Consistent marginals for a spin-½ chain with XIX, ZXZ and Z terms

Each site n ∈ ℤ has a spin ½, with Pauli matrices Xₙ, Yₙ, Zₙ, and

H = Σₙ [−XₙXₙ₊₂ + 0.5 (ZₙXₙ₊₁Zₙ₊₂ + Zₙ)].

Bound the ground-state energy per site, e, by requiring a cluster's density matrix to look translation invariant.

Gaps and percentages come from the printed, rounded numbers, unless stated otherwise.

On sites 1, 2, 3, sharing each term equally among its copies gives

K = −X₁X₃ + (1/2) Z₁X₂Z₃ + (1/6) (Z₁ + Z₂ + Z₃),

whose translates add up to H. The lowest of the 8 levels of K is −√10/2 ≈ −1.58114. So e ≥ −1.5812 (bounds are verified and rounded outwards). Averaged over translations, the true state has the same reduced density matrix (marginal) on sites 1, 2 and on 2, 3, and minimizing ⟨K⟩ under that condition raises the bound to −1.5515. To see what matters, each row below requires one more operator to have the same mean on all its copies in the cluster. Each was picked for its gain and simplicity, from up to 13 tried at that step.

operator | copies' means in the previous optimal density matrix | e ≥ | part of the full gain so far | lost if only this row is dropped (from unrounded values)
Xₙ | 0.00, −0.95, 0.00 | −1.5632 | 61% | 96%
Zₙ | −0.21, −0.36, −0.21 | −1.5569 | 82% | 17%
ZₙXₙ₊₁ | 0.23, 0.95 | −1.5515 | 100% | 18%

The multipliers of these conditions add terms that cancel between translates. Rounded, they give the certificate

K′ = −X₁X₃ + 0.5 Z₁X₂Z₃ + 0.204 Z₁ + 0.1 Z₂ + 0.196 Z₃ + 0.021 X₁ − 0.04 X₂ + 0.019 X₃ − 0.008 Z₁X₂ + 0.008 Z₂X₃.

The lowest of the 8 levels of K′ is −1.5521. So e ≥ −1.5521. The last row's −1.5515 uses the multipliers before rounding, in a separate certificate.

On sites 1…5, equal shares give −1.390, and equal marginals on 1…4 and on 2…5 give −1.258.

operator | copies' means in the previous optimal density matrix | e ≥ | part of the full gain so far | lost if only this row is dropped (from unrounded values)
YₙXₙ₊₁Yₙ₊₂ | 0.46, 0.90, 0.46 | −1.343 | 36% | 37%
Zₙ | −0.67, −0.33, −0.40, −0.33, −0.67 | −1.312 | 59% | 31%
ZₙXₙ₊₁ | 0.52, 0.37, 0.32, 0.43 | −1.300 | 68% | 14%
Xₙ | −0.60, −0.67, −0.48, −0.69, −0.58 | −1.285 | 80% | 12%

Rounded, the multipliers of these conditions give

K″ = −0.34 X₁X₃ − 0.32 X₂X₄ − 0.34 X₃X₅ + 0.16 Z₁X₂Z₃ + 0.18 Z₂X₃Z₄ + 0.16 Z₃X₄Z₅ + 0.08 Z₂ + 0.32 Z₃ + 0.1 Z₄ − 0.08 Y₁X₂Y₃ + 0.18 Y₂X₃Y₄ − 0.1 Y₃X₄Y₅ + 0.1 Z₁X₂ − 0.12 Z₃X₄ + 0.02 Z₄X₅ − 0.08 X₁ + 0.16 X₃ − 0.04 X₄ − 0.04 X₅.

The lowest of the 32 levels of K″ is −1.2874. So e ≥ −1.288. The last row's −1.285 uses the multipliers before rounding, and the full −1.258 uses all the conditions, in separate certificates.

Matrix-product states of bond dimension χ give e ≤ −1.164 (χ = 2), −1.203 (χ = 4) and −1.205 (χ = 8 to 32). The best product state found has −1.1136, so the correlation energy is about 0.0914. The table's three lower bounds impose no condition, equal means for the terms of H, and equal marginals. The gap from the third to −1.205 is given relative to the correlation energy.

cluster | states | no condition | terms of H | marginals | gap | time
1, 2, 3 | 8 | −1.5812 | −1.5812 | −1.5515 | 379% | 0.2 s
1…4 | 16 | −1.554 | −1.5514 | −1.5514 | 379% | 0.01 s
1…5 | 32 | −1.390 | −1.303 | −1.258 | 58% | 0.02 s
1…6 | 64 | −1.313 | −1.282 | −1.257 | 57% | 0.09 s
1…7 | 128 | −1.287 | −1.256 | −1.233 | 31% | 1 s

Hence −1.233 ≤ e ≤ −1.205. The lower bound comes from the marginals on sites 1…7, by a separate certificate that is not printed. On sites 1…7, operators outside H close 45% of the gap left at −1.256.

uncertified mean | optimum on 3 spins | on 7 | trial state
XₙXₙ₊₂ | 0.959 | 0.758 | 0.725
ZₙXₙ₊₁Zₙ₊₂ | −0.974 | −0.501 | −0.468
Zₙ | −0.211 | −0.448 | −0.493
Xₙ | −0.114 | −0.528 | −0.713
ZₙXₙ₊₁ | 0.206 | 0.390 | 0.443

The optimum has entropy 0.96 bits on sites 1, 2, 3 but 1.86 on 1, 2, a drop that no translation-invariant state can have. On 1…7 the drop is 0.53 bits.

With coefficient g on O = Zₙ, equal marginals within sites 1…6 and freshly optimized trial states with χ ≤ 16 give:

g | e ≥ | e ≤ | product state | gap | ⟨O⟩ at the optimum | in the trial state
0.25 | −1.150 | −1.102 | −1.030 | 67% | −0.277 | −0.304
0.5 | −1.257 | −1.205 | −1.1136 | 57% | −0.481 | −0.493
0.75 | −1.388 | −1.342 | −1.236 | 43% | −0.566 | −0.595
1 | −1.539 | −1.500 | −1.388 | 35% | −0.637 | −0.666
1.5 | −1.887 | −1.860 | −1.752 | 25% | −0.751 | −0.771